Certified correlations of the spin-1 XXZ sawtooth chain

Each cell n ∈ ℤ has spins aₙ and bₙ of length 1 (ħ = 1), and

H = Σₙ [aˣₙbˣₙ + aʸₙbʸₙ + bˣₙaˣₙ₊₁ + bʸₙaʸₙ₊₁ + 0.5 (aᶻₙbᶻₙ + bᶻₙaᶻₙ₊₁) − 0.25 (aˣₙaˣₙ₊₁ + aʸₙaʸₙ₊₁) − 0.125 aᶻₙaᶻₙ₊₁].

Bound the mean of O = aˣₙbˣₙ + aʸₙbʸₙ, averaged over n, in every ground state, and then other correlations.

Bounds, including those on probabilities, are rounded outwards (lower ones down, upper ones up). Widths and probabilities come from the printed bounds.

The spectrum of O runs from about −1.414 to about 1.414. A matrix-product state of bond dimension χ = 48 has energy at most U = −2.6607 per cell. A ground state of H is a trial state for H + tΣₙO, so if that operator's energy is at least L(t), then t⟨O⟩ ≥ L(t) − U.

For t = 2, that operator is the sum of the translates of

K = 0.75 (aˣ₁bˣ₁ + aʸ₁bʸ₁) + 2.25 (aˣ₂bˣ₂ + aʸ₂bʸ₂) + bˣ₁aˣ₂ + bʸ₁aʸ₂ + 0.25 aᶻ₁bᶻ₁ + 0.25 aᶻ₂bᶻ₂ + 0.5 bᶻ₂aᶻ₃ − 0.25 (aˣ₂aˣ₃ + aʸ₂aʸ₃) − 0.125 aᶻ₂aᶻ₃.

The lowest sectors of K begin at −5.2053 for total Sᶻ = 0, −5.171 for ±1 and −4.744 for ±2. So ⟨O⟩ ≥ (−5.206 + 2.6607)/2 ≥ −1.273.

For t = −1, take

K = bˣ₁aˣ₂ + bʸ₁aʸ₂ + 0.5 aᶻ₁bᶻ₁ + 0.5 bᶻ₁aᶻ₂ − 0.25 (aˣ₁aˣ₂ + aʸ₁aʸ₂) − 0.125 aᶻ₁aᶻ₂.

The sectors of K begin at −1.829 for total Sᶻ = 0, −1.8891 for ±1, −0.876 for ±2 and 0.875 for ±3. So ⟨O⟩ ≤ (−1.890 + 2.6607)/(−1) ≤ −0.770.

Averaged over translations, any state's density matrix on the consecutive sites a₁, b₁, a₂, b₂, a₃, b₃ (written a₁…b₃) has equal marginals on its first and last four spins. Minimizing the energy over all such matrices, at round values of t picked with hindsight from the optimization below, gives:

t | L(t) | ⟨O⟩
−1 | −1.808 | ≤ −0.852
−0.5 | −2.199 | ≤ −0.923
−0.2 | −2.5136 | ≤ −0.735
1 | −3.918 | ≥ −1.258
2 | −5.167 | ≥ −1.254
5 | −9.124 | ≥ −1.293

With t optimized for each side, and shown rounded, the interval closes as follows. Each row rests on separate certificates, which are not printed. Widths are fractions of the operator's spectral range.

best cluster tried of each length, by L(0) | L(0) | best t (lower, upper) | ⟨O⟩ | width | time
a₁b₁a₂ | −2.982 | 4.4, −0.882 | −1.331 to −0.812 | 18% | 0.09 s
a₁…b₂ | −2.845 | 3.2, −0.825 | −1.319 to −0.821 | 18% | 0.2 s
a₁…a₃ | −2.764 | 1.77, −0.66 | −1.257 to −0.928 | 12% | 0.5 s
a₁…b₃ | −2.736 | 1.5, −0.62 | −1.250 to −0.933 | 11% | 2 s

Without any U, a₁…b₃ allows −1.415 to 1.415; with U = −2.24999 (χ = 1), −1.373 to −0.443; with U = −2.616 (χ = 2), −1.275 to −0.867; with U = −2.649 (χ = 4), −1.258 to −0.915.

The same method bounds other means. The last two columns, from the density matrix that gives L(0) and from the trial state, are uncertified.

operator | spectral range | proved on a₁…b₃ | width | at L(0) | trial state
aˣₙbˣₙ + aʸₙbʸₙ | 2.828 | −1.250 to −0.933 | 11% | −1.128 | −1.104
aᶻₙbᶻₙ | 2 | −0.422 to −0.097 | 16% | −0.251 | −0.235
aˣₙaˣₙ₊₁ + aʸₙaʸₙ₊₁ | 2.828 | 0.676 to 1.057 | 13% | 0.907 | 0.860
aᶻₙaᶻₙ₊₁ | 2 | −0.106 to 0.208 | 16% | 0.022 | 0.020
(aᶻₙ)² | 1 | 0.406 to 0.649 | 24% | 0.526 | 0.527
(bᶻₙ)² | 1 | 0.391 to 0.652 | 26% | 0.521 | 0.523
bᶻₙbᶻₙ₊₁ | 2 | −0.108 to 0.210 | 16% | 0.024 | 0.025
bˣₙbˣₙ₊₁ + bʸₙbʸₙ₊₁ | 2.828 | 0.668 to 1.056 | 14% | 0.904 | 0.855
aᶻₙbᶻₙ₊₁ | 2 | −0.252 to 0.099 | 18% | −0.067 | −0.029

These averages over n have consequences. The spin aₙ has z component 0 with mean probability 35.1 to 59.4%. The spin bₙ has z component 0 with mean probability 34.8 to 60.9%. The signs of ⟨aᶻₙaᶻₙ₊₁⟩, ⟨bᶻₙbᶻₙ₊₁⟩ and ⟨aᶻₙbᶻₙ₊₁⟩ stay open.